An off-centre donor in a parabolic dot

The confinement has ω_x = 0.25, ω_y = 0.25 and ω_z = 0.1. In effective atomic units and without spin, H = ½p² + 0.03125(x − 1)² + 0.03125y² + 0.005z² − 1/r. Enclose E, the lowest level with odd parity under y → −y and even parity under z → −z, in the 3D continuum.

Bounds, including intermediate ones, are rounded outwards (lower ones down, upper ones up). Gaps and percentages come from the printed numbers.

Expanded, H = H₀ − 1/r with H₀ = ½p² + 0.03125ρ² + 0.005z² − 0.0625x + 0.03125, where ρ² = x² + y². Its normal modes have Ω = 0.25 along x; Ω = 0.25 along y, with one quantum of 0.25 for the odd parity; Ω = 0.1 along z. So its spectrum in the sector starts at E₀ = 0.55.

Dropping the harmonic terms leaves the Coulomb level n = 2, so E ≥ −1/8. Giving 0.275p² to the attraction puts its level n = 2 at −0.125/0.55. Then H₀ − 0.275p² starts at 0.55·√0.45 ≥ 0.3689. Together, E ≥ 0.1416. From above, the trial function r e^(−λr) with nℓ, abs(m) = 2p, 1 has ⟨H⟩ = 0.5λ² − 0.5λ + 0.03125 + 0.195/λ², and λ = 0.95 gives E ≤ 0.2236.

To prove E ≥ ε, show that H − ε has no negative eigenvalue. For a share t of the kinetic energy, write H − ε = [t(p² + λ²)/2 − 1/r] + W. The bracket is diagonal in the Sturmians, which are Coulomb functions with the common exponent λ and ⟨1/r⟩ = 1. Its entries are tλn − 1, with n = radial nodes + ℓ + 1, so only the first few are negative. If W ≥ 0, then W ≥ WP(PWP)⁻¹PW for any projector P (Aronszajn), and with P on a few Sturmians that leaves a finite matrix. For one function φ, with w = ⟨s, Wφ⟩ on each Sturmian s, the determinant changes sign, so that one negative eigenvalue is lifted, if ⟨φ, Wφ⟩ + Σw²/(tλn − 1) < 0. Sturmians left out of a table have w = 0.

Take t = 0.413, λ = 1.1 and ε = 0.1715. Then H₀ − 0.2065p² starts at 0.55·√0.587 ≥ 0.42138. That is at least ε + tλ²/2 = 0.421365, so W ≥ 0. For the single Sturmian φ with nℓ, abs(m) = 2p, 1,
  Wφ = [1.2914/r − 0.74525 + 0.03125ρ² + 0.005z² − 0.0625x]φ.
The table has each operator's element between s and φ at λ = 1. By scaling, w is their sum with the weights −0.74525/1.1 = −0.6775, 0.03125/1.1³ ≈ 0.0234786, 0.005/1.1³ ≈ 0.00375657 and −0.0625/1.1² ≈ −0.0516529, plus 1.2914 for s = φ.
s (nℓ, abs(m)) | overlap | ρ² | z² | x | w | tλn − 1 | w²/(tλn − 1)
2p, 1 | 2 | 12 | 3 | 0 | 0.22941 | −0.0914 | −0.57581
3p, 1 | −1 | −18 | −9/2 | 0 | 0.23798 | 0.3629 | 0.15606
3d, 2 | 0 | 0 | 0 | −3 | 0.15496 | 0.3629 | 0.066169
4p, 1 | 0 | 18√10/5 | 9√10/10 | 0 | 0.27798 | 0.8172 | 0.094558
4d, 2 | 0 | 0 | 0 | √6/2 | −0.063262 | 0.8172 | 0.0048973
4f, 1 | 0 | −8√15/5 | 8√15/5 | 0 | −0.12221 | 0.8172 | 0.018276
5p, 1 | 0 | −6√5/5 | −3√5/10 | 0 | −0.065520 | 1.2715 | 0.0033762
5f, 1 | 0 | 2√30/5 | −2√30/5 | 0 | 0.043209 | 1.2715 | 0.00147
The last column and ⟨φ, Wφ⟩ = 0.22941 add up to −0.0016 < 0. That lifts the bracket's only negative entry, so E ≥ 0.1715.

Now P takes all Sturmians with n ≤ N. The upper bound is Rayleigh–Ritz's in the same shells, with its own λ, and both are checked in interval arithmetic.
N | functions | λ | t | lower | upper | gap/binding | seconds, given λ
2 | 1 | 1.1 | 0.413 | 0.1715 | 0.224 | 0.14 | 0.02
3 | 3 | 1.4 | 0.294 | 0.1740 | 0.193 | 0.051 | 0.02
4 | 7 | 1.2 | 0.3646 | 0.17589 | 0.1815 | 0.015 | 0.03
6 | 22 | 1.2 | 0.3639 | 0.176591 | 0.17697 | 0.0010 | 0.04
8 | 50 | 1.5 | 0.2627 | 0.176674 | 0.176706 | 8.6e-5 | 0.1
11 | 125 | 2 | 0.1632 | 0.17668919 | 0.17669014 | 2.5e-6 | 0.4
15 | 308 | 2 | 0.16 | 0.1766898880 | 0.1766898916 | 9.6e-9 | 0.6
The binding energy obeys 0.3733101084 ≤ E₀ − E ≤ 0.3733101120, and relative gaps use its lower end. The earlier lower bounds fall short of the best upper one by 81% (free atom), 9.4% (shared kinetic energy) and 1.4% (one-function projection). For a host like ZnO (mass 0.27, permittivity 8) the energy unit is 115 meV, so this level lies about 42.9 meV below E₀.

Perturbation theory from −1/8 adds 0.81125 at first order, and −7.139 (ℓ = 1), −39/128 (ℓ = 2) and −0.4586 (ℓ = 3) at second order. Its total, −7.22, is below the best lower bound by 1980% of the binding energy.

Keeping only the lowest angular momenta, at N = 8 and the same λ, with t searched afresh:
max ℓ | its weight in ψ at N = 15 (uncertified) | lower | upper
1 | 0.9391 | 0.1725 | 0.200
2 | 0.0469 | 0.17597 | 0.1829
3 | 0.0127 | 0.176624 | 0.17758
4 | 9.7e-4 | 0.176664 | 0.17694
5 | 2.7e-4 | 0.176673 | 0.176741

The best Ritz function's moments (uncertified), with the first trial's in brackets, are ⟨1/r⟩ ≈ 0.431 (0.475), ⟨x²⟩ ≈ 1.82 (1.66), ⟨y²⟩ ≈ 4.43 (4.99), ⟨z²⟩ ≈ 2.22 (1.66) and ⟨x⟩ ≈ 0.548 (0).

Other levels, bounded the same way:
sector | level | lower | upper | level − E ≥ | ≤
even in y, even in z | 1 | −0.41630 | −0.41629 | −0.59299 | −0.59297
even in y, odd in z | 1 | 0.08022 | 0.08023 | −0.09647 | −0.09645
odd in y, odd in z | 1 | 0.39516 | 0.39517 | 0.21847 | 0.21849

The sector's lowest level of H + gx is concave in g, and its slope is the mean ⟨x⟩. So the chords between lower bounds at ±g and E ≤ 0.1766898916 enclose that mean.
g | lower at g | lower at −g | mean ≥ | ≤
0.02 | 0.1858234948 | 0.1638126717 | 0.45 | 0.65
0.002 | 0.1777680559 | 0.1755743493 | 0.539 | 0.558
0.0002 | 0.1767993828 | 0.1765800195 | 0.5474 | 0.5494